Exact dimer ground states of a spin-½ chain with two dimers per cell

Each cell n ∈ ℤ has spins aₙ, bₙ, cₙ and dₙ of length ½ (ħ = 1), in that order. With Tₙ = aₙ + bₙ and Uₙ = cₙ + dₙ,

H = D + λV, D = Σₙ [0.5 Tₙ² + 0.5 Uₙ²], V = Σₙ [dₙ·Tₙ₊₁ + cₙ·Tₙ − dₙ·Tₙ + bₙ·Uₙ].

Singlets on these dimers have energy 0. Bracket the range −λ₋ ≤ λ ≤ λ₊ in which no state is lower.

Bounds are rounded outwards (lower ones down, upper ones up), but values after ≈ are rounded to the nearest. Percentages come from the printed bounds.

If C is a spin, or a sum of spins, outside a dimer of total spin T, and has length at most ℓ, then −r T²/2 ≤ C·T ≤ ℓ T²/2, with r = 1 for ℓ = ½ and ℓ + 1 otherwise, the triplet being the worst case. H ≥ 0 as long as each dimer's term in D pays for its terms in λV.

For λ > 0, the terms of V, grouped by dimer, obey (dₙ₋₁ + cₙ)·Tₙ − dₙ·Tₙ ≥ −(2 + 1/2) Tₙ²/2 and bₙ·Uₙ ≥ −Uₙ²/2, so λ₊ ≥ 2/5. H is also the sum of the translates of

0.5 T₂² + 0.125 U₁² + 0.375 U₂² + λ[d₁·T₂ + c₂·T₂ − d₂·T₂ + b₂·U₂],

which on c₁…d₂ first turns negative at |λ| = 0.5942 for total spin 0, 0.5558 for 1 and 0.9769 for 2 (and no sooner for any other), so λ₊ ≥ 0.555.

Any state with ⟨λV⟩ < 0 wins once |λ| > ⟨D⟩/|⟨V⟩|. Trial states that gained little or nothing are left out. As a product state that repeats every cell, couple b₁ with c₁ to a singlet, so that ⟨b₁·c₁⟩ = −3/4; likewise d₁ with a₂. Per cell this has ⟨D⟩ = 3/2 and ⟨V⟩ = −9/4, so λ₊ ≤ 2/3. The best state of a finite run, with singlets elsewhere, gives λ₊ ≤ 0.6549 on a₁…d₂ (total spin 0), 0.6220 on c₁…d₃ (0) and 0.6147 on a₁…d₃ (0). Matrix-product states of bond dimension χ give λ₊ ≤ 1.4504/2.4435 ≤ 0.5936 (χ = 4) and 1.3737/2.3750 ≤ 0.5784 (χ = 8). The shares printed above for c₁…d₂ are rounded, so its optimized bound below is higher. Sharing each term among its copies in a cluster, equally or optimally, gives these lower bounds on λ₊:

best cluster tried of each length | equal shares | optimized | short of 0.5784 by | time
d₁…d₂ | 0.534 | 0.534 | 7.7% | 0.03 s
c₁…d₂ | 0.539 | 0.556 | 3.9% | 0.03 s
b₁…d₂ | 0.556 | 0.559 | 3.4% | 0.04 s
a₁…d₂ | 0.515 | 0.559 | 3.4% | 0.07 s
d₁…d₃ | 0.534 | 0.5690 | 1.6% | 0.1 s
a₁…b₃ | 0.504 | 0.5708 | 1.3% | 0.2 s
d₁…b₄ | 0.455 | 0.5719 | 1.1% | 0.7 s
a₁…d₃ | 0.534 | 0.5748 | 0.62% | 4 s

So 0.5748 ≤ λ₊ ≤ 0.5784. The lower bound comes from the row a₁…d₃, and the upper from the state with χ = 8, by separate certificates that are not printed.

For λ < 0, the terms of −V, grouped by dimer, obey dₙ·Tₙ − (dₙ₋₁ + cₙ)·Tₙ ≥ −(1 + 1) Tₙ²/2 and −bₙ·Uₙ ≥ −(1/2) Uₙ²/2, so λ₋ ≥ 1/2. H is also the sum of the translates of

0.25 T₁² + 0.25 T₂² + 0.5 U₁² + λ[d₁·T₂ + 0.5 c₁·T₁ + 0.5 c₂·T₂ − d₁·T₁ + b₁·U₁],

which on a₁…c₂ first turns negative at |λ| = 0.7770 for total spin ½, 0.7854 for 3/2, 0.9496 for 5/2 and 2.0000 for 7/2, so λ₋ ≥ 0.777.

As a product state that repeats every two cells, couple a₁ + c₁ (spin 1) with d₁ to total spin ½, pointing up, so that, for example, ⟨a₁·d₁⟩ = −1/2, ⟨aᶻ₁⟩ = 1/3 and ⟨dᶻ₁⟩ = −1/6; likewise a₂ + c₂ with d₂, pointing down; point b₁ up and b₂ down. Per cell this has ⟨D⟩ = 7/6 and ⟨V⟩ = 11/9, so λ₋ ≤ 21/22 ≈ 0.9545. Finite runs give λ₋ ≤ 0.8655 on c₁…d₂ (total spin 1), 0.8397 on a₁…d₂ (1), 0.8212 on c₁…d₃ (1) and 0.8161 on a₁…d₃ (0). Matrix-product states give λ₋ ≤ 1.1123/1.3912 ≤ 0.7996 (χ = 8) and 1.0696/1.3454 ≤ 0.7951 (χ = 16). Clusters give these lower bounds on λ₋:

best cluster tried of each length | equal shares | optimized | short of 0.7951 by | time
d₁…d₂ | 0.753 | 0.753 | 5.3% | 0.02 s
a₁…b₂ | 0.635 | 0.763 | 4.0% | 0.03 s
a₁…c₂ | 0.777 | 0.777 | 2.3% | 0.03 s
a₁…d₂ | 0.686 | 0.778 | 2.2% | 0.07 s
d₁…d₃ | 0.753 | 0.781 | 1.8% | 0.09 s
a₁…b₃ | 0.6429 | 0.785 | 1.3% | 0.2 s
a₁…c₃ | 0.713 | 0.7898 | 0.67% | 0.8 s
d₁…c₄ | 0.688 | 0.7903 | 0.60% | 4 s

So 0.7903 ≤ λ₋ ≤ 0.7951. The lower bound comes from the row d₁…c₄, and the upper from the state with χ = 16, by separate certificates that are not printed.